The spinless Salpeter equation for two quarks of mass 0.5 GeV in the smeared Cornell potential

In the continuum in three dimensions (ħ = c = 1, r in GeV⁻¹), H = 2√(p² + 0.25) + V(r), with V = −0.6 erf(2r)/r + 0.18r. Bound the lowest level E for ℓ = 0, 1 and 3. Gaps are relative to the kinetic energy, without the rest mass.

Bounds are rounded outwards (lower ones down, upper ones up). Gaps and other percentages come from the printed numbers.

Two local substitutes for the root give lower bounds. One is Herbst's inequality, which in the sector ℓ is |p| ≥ C/r with C = 2Γ(ℓ/2 + 1)²/Γ(ℓ/2 + ½)². It's applied after √(p² + 0.25) ≥ s|p| + 0.5√(1 − s²) for any s in [0, 1]. The other uses that the square root is operator monotone: for any φ(r), 0.25 + p² ≥ M = 0.25 + φ′ + (2ℓ + 2)φ/r − φ², so H ≥ V + 2√M if M ≥ 0. From above, the root lies below each tangent (0.25 + p² + μ²)/(2μ), which gives a Schrödinger operator, and Ritz's method can take it exactly in momentum space. All bounds are proved in interval arithmetic. Brackets show the gap to the best bound on the other side.

For ℓ = 0, where the kinetic energy is about 0.467 (uncertified):
- With C = 2/π and s = 0.71, V + 1.42C/r ≥ 0.4679, with its minimum at r ≈ 1.3, and the mass adds about 0.7042, so E ≥ 1.172 (88%).
- φ = 0.5r/(0.2 + r) gives M = 0.25 + 1.5/(0.2 + r) − 0.5r/(0.2 + r)² − 0.25r²/(0.2 + r)² and E ≥ 1.499 (18%), tightest at r ≈ 2.1.
- φ = 0.36r/(0.2 + r) + 1.93r/(25 + r²) gives M = 0.25 + 1.08/(0.2 + r) − 0.36r/(0.2 + r)² − 0.1296r²/(0.2 + r)² + 5.79/(25 + r²) − 1.3896r²/((0.2 + r)(25 + r²)) − 7.5849r²/(25 + r²)² and E ≥ 1.547 (7.9%), tightest at r ≈ 0.71 and 3.0.
- The best φ solves a Klein–Gordon problem: a validated node count shows 0.25 + p² ≥ max(1.57 − V, 0)²/4, so E ≥ 1.570 (3.0%).
- The nonrelativistic tangent μ = 0.5 adds 1 to the level of p²/0.5 + V, at most 0.7024, so E ≤ 1.703 (28%).
- The tangent μ = 0.72 adds about 1.0672 to the level of p²/0.72 + V, at most 0.5609, so E ≤ 1.629 (13%).
- The radial function e^(−0.6r) has ⟨V⟩ ≈ 0.1113 and ⟨p²⟩ = 0.36, so Jensen's inequality would put its kinetic term below 1.5621. Its momentum density, ∝ p²/(p² + 0.36)⁴, gives about 1.4793, so E ≤ 1.591 (4.5%).
- Polynomials of 4, 6 and 8 terms times e^(−1.2r) give E ≤ 1.58411, 1.58397 and 1.58397 (1.4 s).
So 1.570 ≤ E ≤ 1.58397, a gap of 3.0%. The last Ritz step gained under 0.1% of that.

For ℓ = 1, where the kinetic energy is about 0.552 (uncertified):
- With C = π/2 and s = 0.72, V + 1.44C/r ≥ 1.0938, with its minimum at r ≈ 3.0, and the mass adds about 0.6940, so E ≥ 1.787 (51%).
- φ = 0.5r/√(0.25 + r²) gives M = 0.25 + 2.5/√(0.25 + r²) − 0.25r²/(0.25 + r²) − 0.5r²/(0.25 + r²)^(3/2) and E ≥ 1.971 (17%), tightest at r ≈ 3.3.
- φ = 0.225r/√(0.25 + r²) + 0.123r e^(−0.1r) gives M = 0.25 + 0.615e^(−0.1r) − 0.0123r e^(−0.1r) − 0.015129r²e^(−0.2r) + 1.125/√(0.25 + r²) − 0.05535r²e^(−0.1r)/√(0.25 + r²) − 0.050625r²/(0.25 + r²) − 0.225r²/(0.25 + r²)^(3/2) and E ≥ 2.048 (3.3%), tightest at r ≈ 3.5.
- The best φ gives E ≥ 2.0595 (1.2%).
- The nonrelativistic tangent μ = 0.5 adds 1 to the level of p²/0.5 + V, at most 1.20827, so E ≤ 2.2083 (27%).
- The tangent μ = 0.77 adds about 1.09468 to the level of p²/0.77 + V, at most 1.00373, so E ≤ 2.0985 (7.1%).
- The radial function r e^(−0.64r) has ⟨V⟩ ≈ 0.511611 and ⟨p²⟩ = 0.4096, so Jensen's inequality would put its kinetic term below 1.62432. Its momentum density, ∝ p⁴/(p² + 0.4096)⁶, gives about 1.565295, so E ≤ 2.0770 (3.2%).
- Polynomials of 4, 6 and 8 terms times r e^(−1.2r) give E ≤ 2.066188, 2.066015 and 2.066014 (1.4 s).
So 2.0595 ≤ E ≤ 2.066014, a gap of 1.2%. The last Ritz step gained under 0.1% of that.

For ℓ = 3, where the kinetic energy is about 0.760 (uncertified):
- With C = 9π/8 and s = 0.81, V + 1.62C/r ≥ 1.921, with its minimum at r ≈ 5.3, and the mass adds about 0.5864, so E ≥ 2.507 (27%).
- φ = 18/(20 + r) gives M = 0.25 + 144/(r(20 + r)) − 342/(20 + r)² and E ≥ 2.612 (13%), tightest at r ≈ 5.8.
- φ = 24.4/(20 + r) − 0.82r e^(−0.5r) gives M = 0.25 + 195.2/(r(20 + r)) − 7.38e^(−0.5r) + 0.41r e^(−0.5r) − 619.76/(20 + r)² + 40.016r e^(−0.5r)/(20 + r) − 0.6724r²e^(−r) and E ≥ 2.696 (2.1%), tightest at r ≈ 6.8.
- The best φ gives E ≥ 2.7083 (0.48%).
- The nonrelativistic tangent μ = 0.5 adds 1 to the level of p²/0.5 + V, at most 1.94209, so E ≤ 2.9421 (31%).
- The tangent μ = 0.88 adds about 1.16409 to the level of p²/0.88 + V, at most 1.57513, so E ≤ 2.7393 (4.1%).
- The radial function r³ e^(−0.76r) has ⟨V⟩ ≈ 0.95179 and ⟨p²⟩ = 0.5776, so Jensen's inequality would put its kinetic term below 1.81946. Its momentum density, ∝ p⁸/(p² + 0.5776)¹⁰, gives about 1.77218, so E ≤ 2.7240 (2.1%).
- Polynomials of 4, 6 and 8 terms times r³ e^(−1.2r) give E ≤ 2.711960, 2.711955 and 2.711953 (1.7 s).
So 2.7083 ≤ E ≤ 2.711953, a gap of 0.48%. The last Ritz step gained under 0.1% of that.

The step from ℓ = 0 to ℓ = 1 is therefore between 0.475 and 0.497 GeV.